Ground-state energy of soft matter in 6 dimensions with the flat-topped repulsion exp(−(r/0.9)⁶)

Identical classical particles lie in 6 dimensions at mean density 1, with the pair energy v(r) = exp(−(r/0.9)⁶). They may coincide. Bound e₀, the infimum of the energy per particle e over all periodic configurations, with any cell and any number of particles in it.

Bounds are rounded outwards (lower ones down, upper ones up). Unless stated otherwise, gaps come from the printed bounds, and shares of the gap are rounded so that they add up.

Poisson summation gives, for any smooth and rapidly falling radial h,
e = [ĥ(0) − h(0)]/2 + ½ Σ n (v − h)(r) + ½ Σ m ĥ(k),
where n is the mean number of partners at distance r, m ≥ 0 is the Bragg intensity at |k| > 0 (1 for each reciprocal vector of a lattice), and transforms use exp(−2πik·x). The first term is Cohn and Kumar's bound if h ≤ v and ĥ ≥ 0. Numerically v̂(0) = 2.746, and v̂ dips to −0.043 at k = 1.30, so h = v isn't allowed. The E₆* crystal has its first Bragg shell at 1.290, and putting that at the dip would take (1.290/1.30)⁶ = 0.95 particles per site.

The best trial crystal from a wider scan, and four of its rivals, with each pair on a site costing v(0) = 1. Both v and e use the unrounded r, and e covers all shells, with the tail bounded.
crystal | per site | first three r (n) on other sites | v(r) | e, at most
E₆ | 1 | 1.29 (72), 1.825 (270), 2.235 (720) | 0.000168, <10⁻¹², <10⁻¹² | 0.00606
E₆* | 1 | 1.265 (54), 1.55 (72), 2.001 (432) | 0.000441, 4.7×10⁻¹², <10⁻¹² | 0.01192
D₆ | 1 | 1.26 (60), 1.782 (252), 2.182 (544) | 0.000539, <10⁻¹², <10⁻¹² | 0.0162
E₆ | 2 | 1.449 (144), 2.049 (540), 2.509 (1440) | 2.8×10⁻⁸, <10⁻¹², <10⁻¹² | 0.501
E₆* | 2 | 1.42 (108), 1.74 (144), 2.246 (864) | 1.95×10⁻⁷, <10⁻¹², <10⁻¹² | 0.501

A certificate of degree 3. With x = πr² and y = πk², the transform takes x, x², x³ times e⁻ˣ to 3 − y, 12 − 8y + y², 60 − 60y + 15y² − y³ times e⁻ʸ. So
h = (0.00872 + 0.000367x + 0.0013x² − 0.000272x³) e⁻ˣ has
ĥ = (0.009101 + 0.005553y − 0.00278y² + 0.000272y³) e⁻ʸ.
Interval arithmetic proves h ≤ v and ĥ ≥ 0. It's nearly tight at r = 1.35 (v = 1.130×10⁻⁵, h = 7.778×10⁻⁶) and k = 1.35 (ĥ = 2.7×10⁻⁶). With ĥ(0) = 0.0091010 it gives e₀ ≥ 0.0001.

Higher degrees, verified in the same way, with the best of five widths. Gaps are relative to the upper bound. The shells (uncertified) are the first with a weight over 0.001 in the relaxed optimum, the cheapest n, m ≥ 0 that obey Poisson's formula to that degree. No configuration need have them.
degree | x/πr² | r (n) | k (m) | lower bound | gap | seconds (for that width)
3 | 1 | 1.355 (112) | 1.355 (112) | 0.00049 | 92% | 0.1
7 | 1 | 1.321 (89), 2.001 (670) | 1.321 (89), 2 (670) | 0.00202 | 67% | 0.2
15 | 1 | 1.315 (85.5), 1.946 (479), 2.419 (1091) | 1.315 (85.5), 1.946 (479) | 0.00249 | 59% | 0.2
27 | 1 | 1.315 (85.3), 1.942 (467), 2.391 (928) | 1.315 (85.3), 1.942 (467) | 0.00252 | 58% | 0.3
41 | 2 | 1.315 (85.3), 1.942 (467), 2.39 (925) | 1.315 (85.3), 1.942 (467) | 0.00252 | 58% | 0.7
So 0.00252 ≤ e₀ ≤ 0.00606.

The gap, from unrounded values, shell by shell in the best trial state:
shell | n or m | share of gap
r = 1.29 | 72 | 35.9%
r = 1.825 | 270 | 13.3%
r = 2.235 | 720 | 2.5%
k = 1.265 | 54 | 10.4%
k = 1.55 | 72 | 34.5%
k = 2.001 | 432 | 1.2%
Farther shells supply 2.2%.

The last h also proves e₀ ≥ 0.0246ρ − 0.02208 at every density ρ.